Local energies of the spin-1 XYZ chain with rhombic anisotropy

Each site n ∈ ℤ has a spin Sₙ of length 1 (ħ = 1), and

H = Σₙ [−SˣₙSˣₙ₊₁ − 0.5 SʸₙSʸₙ₊₁ − 2 SᶻₙSᶻₙ₊₁ − 0.1 [(Sˣₙ)² − (Sʸₙ)²]].

Bound the ground-state energy per site, e, by Barta's inequality with Jastrow functions.

Bounds are rounded outwards (lower ones down, upper ones and ⟨H⟩ up), but a fraction's decimal after ≈ is rounded to the nearest. Gaps come from the printed bounds.

No off-diagonal element in the z basis is positive. The ground state is then nonnegative, so for any ψ > 0, e is an average of the local energy Hψ/ψ per site over configurations, and at least its minimum. For spins of length s and z component m, put ψ = φ Π √binomial(2s, s + m). A step from m to m ± 1 then contributes s ∓ m in place of a square root. In patterns, +, 0 and − are m = 1, 0 and −1.

For φ = 1 the local energy is −2.6 on the repeated pattern +, −1 on 0, −1.05 on +0, 0.4 on +−, −47/30 on ++0 and −1.825 on +++0, and a search of all patterns finds nothing lower than −2.6.

For φ = Πₙ u^((Sᶻₙ)²), lowering Sᶻₙ and lowering Sᶻₙ₊₁ multiplies φ by u^(−2Sᶻₙ − 2Sᶻₙ₊₁ + 2); lowering Sᶻₙ and raising Sᶻₙ₊₁, by u^(−2Sᶻₙ + 2Sᶻₙ₊₁ + 2); lowering Sᶻₙ twice, by 1 (with the values before the move).

pattern | local energy | at u = 3/2
+ | −2.1 − 0.5u⁻² | −2.3222
0 | −u² | −2.2500
+0 | −1.05 | −1.0500
+− | 1.9 − 1.5u⁻² | 1.2333
+++0 | −1.575 − 0.25u⁻² | −1.6861

Each piece of the local energy depends on at most two consecutive spins, so a configuration is a path through overlapping words, and the lowest is a cycle. The table shows a few, including the lowest from a search of them all, the pattern +, so e ≥ −209/90 ≈ −2.3222. In units of 1/180, the pieces that depend on a word's last spin and on none later add up to −418 on ++, −180 on +0, 222 on +−, −198 on 0+, −405 on 00, −198 on 0−, 222 on −+, −180 on −0, −418 on −−. Each is at least −418.

For φ = Πₙ u^((Sᶻₙ)²) v^(SᶻₙSᶻₙ₊₁), lowering Sᶻₙ and lowering Sᶻₙ₊₁ multiplies φ by u^(−2Sᶻₙ − 2Sᶻₙ₊₁ + 2) v^(−Sᶻₙ₋₁ − Sᶻₙ − Sᶻₙ₊₁ − Sᶻₙ₊₂ + 1); lowering Sᶻₙ and raising Sᶻₙ₊₁, by u^(−2Sᶻₙ + 2Sᶻₙ₊₁ + 2) v^(−Sᶻₙ₋₁ + Sᶻₙ − Sᶻₙ₊₁ + Sᶻₙ₊₂ − 1); lowering Sᶻₙ twice, by v^(−2Sᶻₙ₋₁ − 2Sᶻₙ₊₁).

pattern | local energy | at u = 3/2, v = 5/3
+ | −2 − 0.5u⁻²v⁻³ − 0.1v⁻⁴ | −2.06096
0 | −0.75u²v⁻¹ − 0.25u²v | −1.9500
+0 | −0.05 − 0.25v⁻¹ − 0.75v | −1.4500
+− | 2 − 1.5u⁻²v³ − 0.1v⁴ | −1.8580

With words of four spins, the search finds no cycle below the pattern +, so e ≥ −2.06096.

For φ = Πₙ u^((Sᶻₙ)²) v^(SᶻₙSᶻₙ₊₁) w^(SᶻₙSᶻₙ₊₂), lowering Sᶻₙ and lowering Sᶻₙ₊₁ multiplies φ by u^(−2Sᶻₙ − 2Sᶻₙ₊₁ + 2) v^(−Sᶻₙ₋₁ − Sᶻₙ − Sᶻₙ₊₁ − Sᶻₙ₊₂ + 1) w^(−Sᶻₙ₋₂ − Sᶻₙ₋₁ − Sᶻₙ₊₂ − Sᶻₙ₊₃); lowering Sᶻₙ and raising Sᶻₙ₊₁, by u^(−2Sᶻₙ + 2Sᶻₙ₊₁ + 2) v^(−Sᶻₙ₋₁ + Sᶻₙ − Sᶻₙ₊₁ + Sᶻₙ₊₂ − 1) w^(−Sᶻₙ₋₂ + Sᶻₙ₋₁ − Sᶻₙ₊₂ + Sᶻₙ₊₃); lowering Sᶻₙ twice, by v^(−2Sᶻₙ₋₁ − 2Sᶻₙ₊₁) w^(−2Sᶻₙ₋₂ − 2Sᶻₙ₊₂).

pattern | local energy | at u = 16/11, v = 15/8, w = 13/11
+ | −2 − 0.5u⁻²v⁻³w⁻⁴ − 0.1v⁻⁴w⁻⁴ | −2.02253
0 | −0.75u²v⁻¹ − 0.25u²v | −1.8380
+0 | −0.25v⁻¹w⁻² − 0.05w⁻⁴ − 0.75vw⁻² | −1.1279
+− | 2 − 1.5u⁻²v³w⁻⁴ − 0.1v⁴w⁻⁴ | −1.0293
+00 | −1/30 − (1/6)w⁻¹ − 0.5w − (1/24)(u²v⁻¹w⁻² + u²v³w²) − 0.25u²v⁻¹ | −1.8926
++00 | −0.5 − 0.125(u⁻²v⁻¹ + v⁻¹w⁻²) − 0.05v⁻² − 0.375v⁻¹w² − 0.03125(u²v⁻¹w⁻⁴ + u²v³w⁴) − 0.1875u²v⁻¹ | −1.9526
++−+−−+− | 0.95 − 0.875u⁻²v − 0.375u⁻²v³ − 0.05v⁴ | −1.6118

With words of six spins, the search finds no cycle below the pattern +, so e ≥ −2.0226.

A matrix-product state of bond dimension 16 gives e ≤ −2.0146. Each row below optimizes one factor for every product of z components of its type and of even degree. The factors printed above were simplified, so a row of the same type can do better. A gap is the distance to −2.0146 as a fraction of |e| ≈ 2.0146.

products | factors | e ≥ | gap | some lowest patterns | ⟨H⟩ in ψ | time
one site | 1 | −2.316 | 15% | +, 0 | −0.912 | 0.01 s
pairs, distance ≤ 1 | 2 | −2.054 | 2.0% | +, 0, +− | −1.559 | 0.01 s
pairs, distance ≤ 2 | 3 | −2.0199 | 0.26% | +, ++00, ++−+−−+− | −1.850 | 0.03 s
pairs, distance ≤ 3 | 4 | −2.0178 | 0.16% | +, +++−, +++00 | −1.892 | 0.06 s
pairs, distance ≤ 4 | 5 | −2.0174 | 0.14% | +, +−, +++− | not computed | 0.6 s
degree ≤ 4, distance ≤ 2 | 8 | −2.0180 | 0.17% | +, +0, ++− | −1.887 | 0.07 s
degree ≤ 4, distance ≤ 3 | 17 | −2.0161 | 0.074% | +, −, +0 | −1.936 | 0.3 s

So local energies and that state give −2.0161 ≤ e ≤ −2.0146. The lower bound comes from the optimized factors of the row “degree ≤ 4, distance ≤ 3”, by a separate certificate that is not printed. For comparison, locally translation-invariant density matrices on four spins give e ≥ −2.0159 (0.06 s). Altogether, with those density matrices, −2.0159 ≤ e ≤ −2.0146.